Building a superpotential for a power plus a logarithm in two dimensions, one function at a time

In the continuum in two dimensions, H = −∇² + V(r) (ħ = 1, mass ½), with V(r) = ln r − 0.2/r. Bound the lowest level E with m = 0 and with |m| = 2 by factorizing H. Errors are relative to the kinetic energy.

Bounds are rounded outwards (lower ones down, upper ones up). Errors come from the printed numbers, unless stated otherwise.

For m = 0 and any φ(r), let A = d/dr − 1/(2r) + φ. On reduced radial functions H = A†A + L, where L = V + φ′ + φ/r − φ², so E ≥ inf L (Barta), as A†A ≥ 0. If the solution of Au = 0 has a finite norm and energy, it gives the upper bound ⟨L⟩. Maximizing inf L is a convex problem. Of 27 candidate terms, each step adds the one that does best and can be rounded and proved in interval arithmetic, with near ties going to the shorter formula. A few of the others, picked by rank, are compared with it, using unrounded and uncertified optima. The tables give each step's bounds, L at a few radii, and the time to round and prove the lower bound. Errors are measured from the middle of the node count's interval.

1. Alone, a constant leaves an error of 58%. Using 1/(5 + r) instead would make it 1.4 times as large, and using e^(−0.2r) instead would make it 1.4 times as large. With φ = 0.8, L = 0.6/r − 0.64 + ln r ≥ −0.151, tightest at r ≈ 0.60. Here u = √r exp(−0.8r).
2. Adding 1/(2 + r) removes 87% of the error. That gain would be 97% as large with r e^(−0.5r), 89% with e^(−0.5r) and under 1% with 1/√r. With φ = 1.63 − 2.39/(2 + r), L = 1.43/r − 2.6569 + ln r − 2.39/(r(2 + r)) + 7.7914/(2 + r) − 3.3221/(2 + r)² ≥ 0.181, tightest at r ≈ 0.43 and 3.0. Here u = √r (2 + r)^(2.39) exp(−1.63r).
3. Adding 1/(0.2 + r) removes 91% of the error. That gain would be 93% as large with e^(−5r), 69% with r/(0.25 + r²) and under 1% with 1/√r. With φ = 1.563 − 2.123/(2 + r) − 0.0576/(0.2 + r), L = 1.363/r − 2.442969 + ln r − 0.0576/(r(0.2 + r)) + 0.1800576/(0.2 + r) − 2.123/(r(2 + r)) + 6.636498/(2 + r) + 0.05428224/(0.2 + r)² − 0.2445696/((0.2 + r)(2 + r)) − 2.384129/(2 + r)² ≥ 0.2282, tightest at r ≈ 0.48 and 1.9.
4. Adding r e^(−2r) removes 71% of the error. That gain would be 91% as large with r/√(4 + r²). With φ = 1.61 − 2.3505/(2 + r) − 0.0421/(0.2 + r) + 0.1093r e^(−2r), φ′ = 2.3505/(2 + r)² + 1.0525/(1 + 5r)² + 0.1093(1 − 2r)e^(−2r) and L ≥ 0.2314, tightest at r ≈ 0.067, 0.70 and 2.4.
5. Adding r/√(0.04 + r²) removes 41% of the error. That gain would be 95% as large with e^(−5r). With φ = 1.608 − 2.27/(2 + r) − 0.0506/(0.2 + r) + 0.0828r e^(−2r) − 0.01476r/√(0.04 + r²), φ′ = 2.27/(2 + r)² + 1.265/(1 + 5r)² + 0.0828(1 − 2r)e^(−2r) − 0.0738/(1 + 25r²)^(3/2) and L ≥ 0.23194, tightest at r ≈ 0.20, 0.75 and 1.8.

A validated node count gives 0.23271434 < E < 0.23271435, with a kinetic energy near 0.658.
step | lower | error | upper | error | L(0.07) | L(0.44) | L(0.99) | L(1.8) | L(4) | time
1 | −0.151 | 58% | 0.273 | 6.1% | 5.272 | −0.097 | −0.044 | 0.281 | 0.896 | 6 ms
2 | 0.181 | 7.9% | 0.2347 | 0.30% | 1.607 | 0.181 | 0.204 | 0.196 | 0.194 | 30 ms
3 | 0.2282 | 0.69% | 0.232726 | 0.0018% | 0.2936 | 0.2284 | 0.2314 | 0.2284 | 0.2683 | 80 ms
4 | 0.2314 | 0.20% | 0.2327160 | 0.00025% | 0.2316 | 0.2320 | 0.2318 | 0.2322 | 0.2456 | 0.1 s
5 | 0.23194 | 0.12% | 0.2327178 | 0.00053% | 0.23278 | 0.23212 | 0.23202 | 0.23196 | 0.2556 | 0.2 s

Refitting without one term multiplies the final unrounded error by 230 (a constant), 39 (1/(2 + r)), 14 (1/(0.2 + r)), 3.5 (r e^(−2r)) and 1.7 (r/√(0.04 + r²)). At step 3 the dual optimum (uncertified), the lowest-energy distribution that these terms can't rule out, puts probabilities 0.005, 0.523 and 0.472 at r ≈ 0.0215, 0.476 and 1.86. Its ⟨r⟩ ≈ 1.13 and ⟨V⟩ ≈ −0.432 compare with the true 1.12 and −0.426.

For |m| = 2, L = V + φ′ + 5φ/r − φ².

1. Alone, a constant leaves an error of 16%. Using 1/(10 + r) instead would make it 1.7 times as large, and using e^(−0.1r) instead would make it 1.9 times as large. With φ = 0.7, L = 3.3/r − 0.49 + ln r ≥ 1.703, tightest at r ≈ 3.3. Here u = r^(5/2) exp(−0.7r).
2. Adding 1/(5 + r) removes 98% of the error. That gain would be 98% as large with e^(−0.2r). With φ = 1.39 − 5.87/(5 + r), L = 6.75/r − 1.9321 + ln r − 29.35/(r(5 + r)) + 16.3186/(5 + r) − 28.5869/(5 + r)² ≥ 1.7863, tightest at r ≈ 2.4 and 4.9. Here u = r^(5/2) (5 + r)^(5.87) exp(−1.39r).
3. Adding r/(100 + r²) removes 53% of the error. That gain would be 75% as large with r e^(−0.01r²). With φ = 1.61 − 7.11/(5 + r) − 2.394r/(100 + r²), L = 7.85/r − 2.5921 + ln r − 35.55/(r(5 + r)) + 22.8942/(5 + r) − 43.4421/(5 + r)² − 14.364/(100 + r²) + 7.70868r/(100 + r²) − 34.04268r/((5 + r)(100 + r²)) − 0.943236r²/(100 + r²)² ≥ 1.787, tightest at r ≈ 2.1 and 4.5.

A validated node count gives 1.78761602 < E < 1.78761603, with a kinetic energy near 0.529.
step | lower | error | upper | error | L(1) | L(2.6) | L(3.8) | L(5.4) | L(8) | time
1 | 1.703 | 16% | 1.804 | 3.1% | 2.810 | 1.735 | 1.713 | 1.808 | 2.002 | 6 ms
2 | 1.7863 | 0.25% | 1.787630 | 0.0026% | 1.8519 | 1.7865 | 1.7868 | 1.7865 | 1.7950 | 30 ms
3 | 1.787 | 0.12% | 1.7876188 | 0.00052% | 1.8197 | 1.78738 | 1.78719 | 1.78728 | 1.78927 | 50 ms

At step 3 the dual optimum (uncertified), the lowest-energy distribution that these terms can't rule out, puts probabilities 0.258, 0.737 and 0.005 at r ≈ 2.05, 4.55 and 14.7. Its ⟨r⟩ ≈ 3.96 and ⟨V⟩ ≈ 1.26 compare with the true 3.97 and 1.26.

These factorizations alone put the excitation energy between 1.5542 and 1.5557.